Weighted clusters for the spin-1/2 ring-exchange model on the rhombus-decorated diamond lattice, K = 0.2

Spins 1/2 sit on the infinite diamond lattice with every bond replaced by two paths of two bonds. Its 3D cell has ten sites (A1, A2, B1 to B8), and B7(0,0,−1) is B7 shifted by (0,0,−1) cells. Each cell's 16 bonds are equivalent, with J = 1: A1–B1, A1–B2, A1–B3, A1–B4, A1–B5, A1–B6, A1–B7(0,0,−1), A1–B8(0,1,0), A2–B1, A2–B2, A2–B3(0,−1,0), A2–B4(0,0,1), A2–B5(−1,0,0), A2–B6(−1,0,0), A2–B7, A2–B8.
H = Σ J Sᵢ·Sⱼ + K Σ R counts each bond once, with K = 0.2 and ħ = 1. Each cell has a term R on the rings A1–B1–A2–B2, A1–B3–A2(0,1,0)–B8(0,1,0), A1–B4–A2(0,0,−1)–B7(0,0,−1) and A1–B5–A2(1,0,0)–B6. It is the cyclic permutation of the four spins plus its inverse. Bound the ground-state energy per site, e.

Bounds are rounded outwards (lower ones down, upper ones up), and a tiny safety margin can shift even round values. Gaps and percentages come from the printed numbers.

Let c be the mean of ⟨S·S⟩ over the bonds and r that of ⟨R⟩ over the rings. Then e = 1.6 c + 0.08 r. One bond has S·S = −3/4, 1/4 at total spin 0, 1, with levels −0.75, 0.25. R lies between −2 and 2. Term by term, e ≥ −(8/5) × 0.75 − (2/5) × 0.4 = −1.3600.

Any state bounds e from above. These repeat a unit along the given cell vectors, perhaps with commuting or disjoint gates on top, so that interval arithmetic can evaluate them on the infinite lattice.
optimized unit | repeated by | e ≤
ten unentangled spins | (1,0,0) (0,1,0) (0,0,1) | −0.4 + 10⁻⁶
two 10-site clusters | (1,0,0) (0,1,2) (0,1,0) | −0.4575
two 10-site clusters joined by four 4-site gates | (1,0,0) (0,1,2) (0,1,0) | −0.4845

For Anderson's cluster bound, spread one cell's total couplings, 16 for c and 0.8 for r, over the matching terms in a cluster, to make an operator W. Averaged over its symmetry copies, ⟨W⟩ = 10e in the ground state, so e ≥ λ/10 for its lowest eigenvalue λ. The weights can be tuned, and other terms added with weights that cancel over equivalent places, since neither changes that average. These are six of 22 clusters tried with tuned weights, each the best trade-off of bound and simplicity in its size range, except V, picked as a weaker contrast:
I, a square: A1, B1, A2, B2
II, A1 with five of its eight neighbours and one further site: A1, B1, B2, B3, B5, B7(0,0,−1), A2
III, A1 with seven of its eight neighbours and three further sites: A1, B1, B3, B5, B7(0,0,−1), B4, B6, B8(0,1,0), A2(1,0,0), A2(0,1,0), A2(0,0,−1)
IV, A1 with its eight neighbours and four further sites: A1, B1, B2, B3, B4, B5, B6, B7(0,0,−1), B8(0,1,0), A2, A2(1,0,0), A2(0,1,0), A2(0,0,−1)
V, a bond with five of its eight neighbours and six further sites: A1, B1, A2, B2, B4, B6, B8(0,1,0), A2(1,0,0), A2(0,1,0), A2(0,0,−1), B7, B3(0,−1,0), B5(−1,0,0)
VI, A1 with seven of its eight neighbours and six further sites: A1, B1, B3, B5, B7(0,0,−1), B4, B6, B8(0,1,0), A2(1,0,0), A2(0,1,0), A2(0,0,−1), B1(1,0,0), B1(0,1,0), B1(0,0,−1)

The table has certified lower bounds on e, with the number of free weights in brackets. The gap is from a row's best bound to the best trial state's energy, relative to 0.5045, that state's depth below the infinite-temperature energy 0.02.
cluster | sites | bonds | equal weights | tuned weights | added pair terms | added four-site terms | gap | seconds
I | 4 | 4 | −0.6401 | none free | none free | none free | 31% | <0.1
II | 7 | 7 | −0.6030 | −0.5772 (4) | −0.5690 (5) | −0.5596 (8) | 15% | 0.1
III | 11 | 13 | −0.5827 | −0.5184 (4) | −0.5179 (9) | −0.5140 (121) | 5.8% | 37
IV | 13 | 16 | −0.5768 | −0.5031 (1) | none free | none free | 3.7% | 0.7
V | 13 | 13 | −0.6887 | −0.5591 (6) | −0.5397 (16) | −0.5246 (150)* | 7.9% | 46
VI | 14 | 16 | −0.5783 | −0.5174 (5) | −0.5075 (13) | not run | 4.6% | 3
A * marks a search that stopped early. On IV, tuned weights close 80% of the gap from −0.5768, added pair terms none and added four-site terms none. The 13 sites of IV beat the 14 of VI by 0.0044.

Number the sites of IV from 1 to 13. Each row's terms share its weight evenly.
for | terms | equal weight | mean in a ground state of that W | tuned weight
c | 1–2, 1–3, 1–4, 1–5, 1–6, 1–7, 1–8, 1–9 | 8 | −0.287 | 14.9
c | 2–10, 3–10, 4–12, 5–13, 6–11, 7–11, 8–13, 9–12 | 8 | −0.463 | 1.1
r | 1–2–10–3, 1–4–12–9, 1–5–13–8, 1–6–11–7 | 0.8 | 0.286 | 0.8
Equal weights let c be −0.463 on 2–10 but −0.287 on the equivalent 1–2. Tuning gives these two terms the weights 0.14 and 1.9, and both means become −0.306 in a mixture of the tuned W's lowest states. For total Sᶻ = 1/2, 3/2, 5/2, 7/2, 9/2, W's lowest levels are −5.0309, −5.0309, −4.9871, −4.9058, −4.7805, and no other sector goes below the least of them. With these rounded weights, interval Cholesky factorization proves W ≥ −5.0310, so e ≥ −0.5031.

So −0.5031 ≤ e ≤ −0.4845, which is 0.0845 to 0.1031 below the unentangled state's −0.4. Diagonalizing 20 sites with periods (1,0,0) (1,−1,1) (0,1,1) gives an uncertified −0.4954.
uncertified mean | optimum of cluster IV | best trial state | difference × coefficient in e
c | −0.3065 | −0.3013 | 0.0083
r | −0.1579 | −0.0310 | 0.0102
The last column adds up to 0.0185, which differs from cluster IV's gap of 0.0186 owing to rounding.

Retuning cluster IV, without added terms, at other values of K gives these bounds, beside its uncertified means:
K | e ≥ | c | r
−0.4 | −0.5440 | −0.29 | 0.46
−0.2 | −0.5143 | −0.31 | 0.28
0 | −0.5001 | −0.31 | 0.07
0.4 | −0.5265 | −0.29 | −0.43
0.6 | −0.5725 | −0.26 | −0.67
1 | −0.6953 | −0.21 | −0.89
Used as a trial state at another K, the original ground state has energy e + (0.4 r)(K − 0.2), which can't be below that row's bound. Since e ≤ −0.4845, K = 0.4 gives r ≥ (−0.5265 + 0.4845)/0.08 ≥ −0.525 and K = −0.2 gives r ≤ (−0.5143 + 0.4845)/(−0.16) ≤ 0.187.